Cutting the anion of 1,8-diphenyloctatetraene into fragments: lower bounds in the Hubbard model

The neutral parent is C₂₀H₁₈, with the SMILES C(C=CC=Cc1ccccc1)=CC=Cc1ccccc1. Its 20 carbons, numbered in that order, have one π orbital each, and the 21 bonds are 1–2–…–11, 12–13–…–20, 1–12, 6–11 and 15–20. The Hamiltonian is H = −t Σ hᵢⱼ + U Σ nᵢ↑nᵢ↓, where hᵢⱼ = Σσ (c†ᵢσ cⱼσ + h.c.) hops along a bond. Here t = 1 and U = 3, so energies are in units of t.

We bound E₀, the lowest energy of this finite lattice model with 21 π electrons, using interacting pieces of at most six atoms.

Bounds are rounded outwards (lower ones down, upper ones up, after a tiny safety margin that can shift even round values). Gaps and percentages come from the printed numbers.

From above, the best determinant found gives −10.278 and a matrix-product state of bond dimension 300 gives E₀ ≤ −12.643, with a hopping energy of −23.3. For a lower bound, put xᵢ = nᵢ − 1 and qᵢ = xᵢ²/2. Since Σxᵢ = 1, the on-site terms equal 3Σqᵢ + 1.5, and any multiple μ(Σxᵢ − 1) can be subtracted. If H is cut into pieces, E₀ is at least the sum of their lowest eigenvalues, each taken over all electron numbers N and spins S (Anderson's bound).

Start with the stars (an atom and its neighbours). Each term is shared equally among those of the 20 pieces that contain it. Here μ = 0.6, which leaves a constant of 2.1. Like pieces share a row.

piece | how many | N, S | energy ≥
−0.5(h₁₂ + h₂₃) + q₁ + q₂ + q₃ − 0.2(x₁ + x₂ + x₃) | 12 | 3, 1/2 | −0.911
−0.5(h₄₅ + h₅₆) + q₄ + q₅ + 0.75q₆ − 0.2(x₄ + x₅) − 0.15x₆ | 6 | 3, 1/2 | −0.940
−0.5(h₅₆ + h₆₇ + h₆,₁₁) + q₅ + q₇ + q₁₁ + 0.75q₆ − 0.2(x₅ + x₇ + x₁₁) − 0.15x₆ | 2 | 4, 1 | −1.219

So E₀ ≥ 2.1 − 12×0.911 − 6×0.940 − 2×1.219 = −16.910. The pieces' ground states disagree: ⟨h₅₆⟩ is 1.09 in {5, 6, 7, 11} but 1.37 in {4, 5, 6} (the symmetry-averaged trial state has 0.88), and ⟨q₅⟩ is 0.092 in {5, 6, 7, 11} but 0.176 in {4, 5, 6} (the trial state has 0.151). Moving a little of a term to the piece where it contributes the higher energy raises the sum.

The next table tunes the shares, then adds a free-electron piece that spans the whole graph (its minimum is −Σ|one-electron levels|), and then lets overlapping pieces trade terms Sᵢ·Sⱼ, xᵢxⱼ and longer hops that cancel in the sum. Each entry has its own tuned μ. A linking piece is a bond that those rings miss, with its neighbours if that makes at most six.

pieces | how many | atoms in each | equal | tuned | free piece | trades | gap/hopping energy | seconds
bonds | 21 | 2 | −25.96 | −25.95 | −19.94 | −19.94 | 31% | 1.9
stars | 20 | 3–4 | −16.70 | −15.57 | −15.57 | −15.37 | 12% | 3.2
connected triples | 24 | 3 | −17.38 | −16.47 | −16.15 | −15.84 | 14% | 2.4
hexagons with linking pieces | 11 | 4–6 | −15.30 | −14.02 | −14.02 | −13.67 | 4.4% | 7.2
connected sets of four | 29 | 4 | −17.12 | −14.83 | −14.83 | −14.14 | 6.4% | 6.1
bonds with all their neighbours | 21 | 4–5 | −16.58 | −14.68 | −14.68 | −13.99 | 5.8% | 5.7

For the hexagons with linking pieces, the three steps remove 48%, 0% and 13% of the equal shares' gap.

Here is a whole certificate on the hexagons with linking pieces, with the shares from the column “tuned” rounded. Here μ = 0.78, which leaves a constant of 2.28. Copies are images under the symmetries of H. A piece's slack is its mean in the symmetry-averaged trial state less its bound.

piece | copies | N, S | energy ≥ | slack
0.01(q₂ + q₃) | 2 | 2, 0 or 2, 1 | −0.001 | 0.004
−h₁₂ − 0.53(h₁,₁₂ + h₂₃) + 2.53(q₁ + q₂) + 0.56(q₃ + q₁₂) − 0.53(x₁ + x₂) − 0.26(x₃ + x₁₂) | 1 | 4, 0 | −1.698 | 0.207
−0.47h₁,₁₂ − 0.95h₁₂,₁₃ − 0.59h₁₃,₁₄ + 0.46q₁ + 2.38q₁₂ + 2.55q₁₃ + 0.62q₁₄ − 0.25x₁ − 0.5x₁₂ − 0.53x₁₃ − 0.28x₁₄ | 2 | 5, 1/2 | −1.662 | 0.192
−0.05h₃₄ − 0.09h₄₅ − 0.04h₅₆ + 0.05q₃ + 0.24q₄ + 0.25q₅ + 0.02q₆ − 0.02(x₃ + x₆) − 0.05(x₄ + x₅) | 2 | 5, 1/2 | −0.148 | 0.025
−0.32h₄₅ − 0.96h₅₆ − 0.55(h₆₇ + h₆,₁₁) + 0.21q₄ + 2.13q₅ + 2.35q₆ + 0.39(q₇ + q₁₁) − 0.2x₄ − 0.45x₅ − 0.32x₆ − 0.08(x₇ + x₁₁) | 2 | 6, 1 | −1.846 | 0.267
−0.45(h₆₇ + h₆,₁₁) − (h₇₈ + h₈₉ + h₉,₁₀ + h₁₀,₁₁) + 0.63q₆ + 2.61(q₇ + q₁₁) + 3(q₈ + q₉ + q₁₀) − 0.44x₆ − 0.7(x₇ + x₁₁) − 0.78(x₈ + x₉ + x₁₀) | 2 | 7, 1/2 | −3.655 | 0.107

So E₀ ≥ 2.28 − 2×0.001 − 1.698 − 2×1.662 − 2×0.148 − 2×1.846 − 2×3.655 = −14.042. The slacks of all copies add up to 1.397, which is this certificate's gap up to rounding, and 38% of that lies in the piece on {4, 5, 6, 7, 11} and its image. The best entry in the table of all the cuts gives −13.67 ≤ E₀ ≤ −12.643.